Heat-bath dynamics of the paths of a 4-state Markov chain

A doubly infinite sequence of the letters a, b, c, d is a stationary Markov chain, whose transition matrix is [[2,4,0,0], [2,1,2,1], [0,0,1,5], [2,2,1,1]]/6. At rate 1 each site is redrawn given all the others. Bound the generator's gap Δ in equilibrium.

All bounds are rounded outwards (lower ones down, upper ones up). The percentage width comes from the printed bounds, as does the percentage after “at least”, which is rounded down.

Minus the generator is H = Σhᵢ, with projectors hᵢ = 1 − (conditional average over site i). In each context, with a dot for that site, the odds of a:b:c:d are
1:2:0:0 in a·a
2:1:0:0 in a·b
2:1:0:1 in b·a
8:1:0:2 in b·b
0:2:2:1 in b·c
0:1:10:1 in b·d
0:0:1:5 in c·c
0:0:1:1 in c·d
2:2:0:1 in d·a
4:1:0:1 in d·b
0:4:1:1 in d·c
0:2:5:1 in d·d
Elsewhere its value is forced.
The moves connect all fillings of 2 or more sites, so only constants are invariant.

Path coupling gives Δ ≥ κ if a one-site difference between two copies always heals faster, by κ, than it spreads. The same update rule extends to forbidden configurations, so the copies may pass through those. The difference heals at rate 1, and spreads at the total variation by which it shifts a neighbour's law. When the site beyond is a, b, c, d, that is:
difference | left | right | worst total
a/b | 1/3, 5/22, 0, 4/15 | 5/12, 8/33, 3/5, 11/12 | 5/4
a/c | 1/3, 11/20, 1/6, 13/30 | 1, 1, 1, 1 | 31/20
a/d | 1/3, 5/6, 1/2, 5/8 | 4/15, 1/6, 1/3, 3/4 | 19/12
b/c | 2/3, 8/11, 1/6, 2/3 | 3/4, 9/11, 19/30, 5/12 | 17/11
b/d | 2/3, 5/6, 1/2, 17/24 | 3/20, 5/66, 4/15, 5/24 | 11/10
c/d | 0, 13/30, 1/3, 11/24 | 4/5, 5/6, 2/3, 3/8 | 31/24
So κ = 1 − 19/12 = −7/12, which fails.

On 2 free sites (in parentheses) between fixed ones, the slowest blocks of H are
b(aa,ab,ba,bb,bd,cd,da,db,dd)a: [[770,−440,−165,0,0,0,−165,0,0], [−220,400,0,−60,0,0,0,−120,0], [−330,0,825,−165,−165,0,−165,0,0], [0,−480,−330,1095,−165,0,0,−120,0], [0,0,−330,−165,1100,−550,0,0,−55], [0,0,0,0,−55,110,0,0,−55], [−330,0,−165,0,0,0,891,−264,−132], [0,−480,0,−60,0,0,−264,936,−132], [0,0,0,0,−55,−550,−264,−264,1133]]/660, characteristic polynomial x(x − 1)(x − 2)³(15840x⁴ − 63360x³ + 81690x² − 36660x + 3131), eigenvalues 0, 0.110, 0.774, 1, 1.23, …
b(aa,ab,ba,bb,bd,cd,da,db,dd)b: [[110,−44,−33,0,0,0,−33,0,0], [−88,124,0,−12,0,0,0,−24,0], [−66,0,135,−12,−24,0,−33,0,0], [0,−96,−96,240,−24,0,0,−24,0], [0,0,−96,−12,229,−110,0,0,−11], [0,0,0,0,−11,22,0,0,−11], [−66,0,−33,0,0,0,143,−22,−22], [0,−96,0,−12,0,0,−88,218,−22], [0,0,0,0,−11,−110,−88,−22,231]]/132, eigenvalues 0, 0.113, 0.804, 1, 1.20, …

The transfer matrix on a, b, c, d is [[2,4,0,0], [2,1,2,1], [0,0,1,5], [2,2,1,1]]/6. From (x − 1)(108x³ + 18x² + 1) = 0 its top eigenvalue is 1, with left vector (35, 40, 22, 30) and right (1, 1, 1, 1). So P(aa) = 35/381, P(ab) = 70/381, P(ba) = 40/381, P(bb) = 20/381, P(bc) = 40/381, P(bd) = 20/381, P(cc) = 11/381, P(cd) = 55/381, P(da) = 10/127, P(db) = 10/127, P(dc) = 5/127, P(dd) = 5/127.

Upper bounds. A test function Σₓe^(ikx)uₓ gives Δ ≤ f/S, its Dirichlet form over its variance, per site. Below, [w] is 1 where the string w occurs and 0 elsewhere. For u = [a] − [c] at k = 0, f sums probability × rate × |change|² over one direction of each move that contributes: a(b→a)a 70/1143 × 1/3 × 1; a(b→a)b 35/1143 × 2/3 × 1; b(b→a)a 20/1143 × 1/2 × 1; b(b→a)b 10/1143 × 8/11 × 1; b(c→b)c 20/1143 × 2/5 × 1; b(c→b)d 100/1143 × 1/12 × 1; b(d→a)a 20/1143 × 1/2 × 1; b(d→a)b 20/1143 × 8/11 × 1; b(d→c)c 10/1143 × 2/5 × 1; b(d→c)d 10/1143 × 5/6 × 1; c(d→c)c 55/2286 × 1/6 × 1; c(d→c)d 55/2286 × 1/2 × 1; d(b→a)a 10/381 × 2/5 × 1; d(b→a)b 5/381 × 2/3 × 1; d(c→b)c 5/762 × 2/3 × 1; d(c→b)d 25/762 × 1/4 × 1; d(d→a)a 5/381 × 2/5 × 1; d(d→a)b 5/381 × 2/3 × 1; d(d→c)c 5/762 × 1/6 × 1; d(d→c)d 5/762 × 5/8 × 1. S is the Fourier sum of the covariances at all distances, and both come from unrounded values. The best few distinct bounds from each length of string, with k the best multiple of π/2 or π/3 for each u:
u | mean | covariance at distance 0, 1, … | k | S | f | Δ ≤
[a] − [c] | 13/127 | 0.438, 0.110, 0.000896 | 0 | 0.652 | 0.170 | 0.261
[a] − [d] | 5/127 | 0.510, 0.0509, 0.0466 | 0 | 0.683 | 0.273 | 0.400
[b] − [c] | 18/127 | 0.468, −705/16129, 0.0132 | π | 0.599 | 0.238 | 0.398
[c] − [d] | −8/127 | 0.405, −0.119, −0.0101 | π | 0.632 | 0.214 | 0.339
[bc] | 40/381 | 0.0940, −0.0110, −0.0110 | π/2 | 0.1166 | 152/3429 | 0.381
[cd] | 55/381 | 0.124, −0.0208, −0.000789 | 0 | 0.0793 | 565/18288 | 0.390
Optimizing u on 2, 3, 4, 5 sites (8, 24, 72, 216 parameters, 0.2 s) gives Δ ≤ 0.161, 0.1347, 0.1325, 0.1322 at k = 0.

Lower bounds. Let εₘ be the least nonzero level of m consecutive terms with the worst fixed boundary. Terms more than 1 apart commute, so their products are ≥ 0, and ‖h‖ ≤ 1. Squaring the block and adding its translates, as Knabe did, then gives Δ ≥ (mεₘ − 1)/(m − 1), which no length below makes positive. More flexibly, a semidefinite program makes Σᵢⱼhᵢhⱼ/(m − |i − j|) − γΣhᵢ/m + Y⊗1 − 1⊗Y ≥ 0 on the block, where Y acts on the excited states of m − 1 terms, within each class of strings that they connect. Over all translates Y cancels and only distant products are missing, so H² ≥ γH and Δ ≥ γ.
m | largest matrix | εₘ ≥ | that boundary | unknowns in Y | γ | seconds
2 | 9 | 0.1102 | b…a | 28 | fails (≈ −0.16) | 0.03
3 | 27 | 0.1095 | a…a | 352 | 0.114 | 0.2
4 | 81 | 0.1119 | a…a | 3484 | 0.1308 | 10
5 | 243 | 0.1145 | b…c | – | not run | 0.2

What mattered at m = 3. Each version of that inequality is limited by a worst block state (uncertified), whose products at distance 0, 1, … add up to about the best γ, in units of its energy. With Y = 0 it has 45, 52, 3% of its energy on successive terms, whereas Y forces equal shares.
version | % of its energy in the leading contexts | products by distance | γ
Y = 0 | b·d: 34, b·a: 20, d·a: 16, b·b: 14, the rest: 16 | 1.000, −1.348, 0.060 | none
no products beyond distance 1 | b·d: 33, b·b: 14, d·b: 13, d·a: 10, the rest: 30 | 1.000, −1.092 | none
full | b·d: 30, b·b: 16, d·b: 12, b·a: 11, the rest: 31 | 1.000, −0.998, 0.112 | 0.114

So 0.1308 ≤ Δ ≤ 0.1322, a width of 1.1% of the upper bound. The level ε₅ ≤ 0.1146, with 42, 52, 6, <1, ≈0% of its energy on successive terms, lies at least 12% below Δ: the ends put it inside the bulk gap.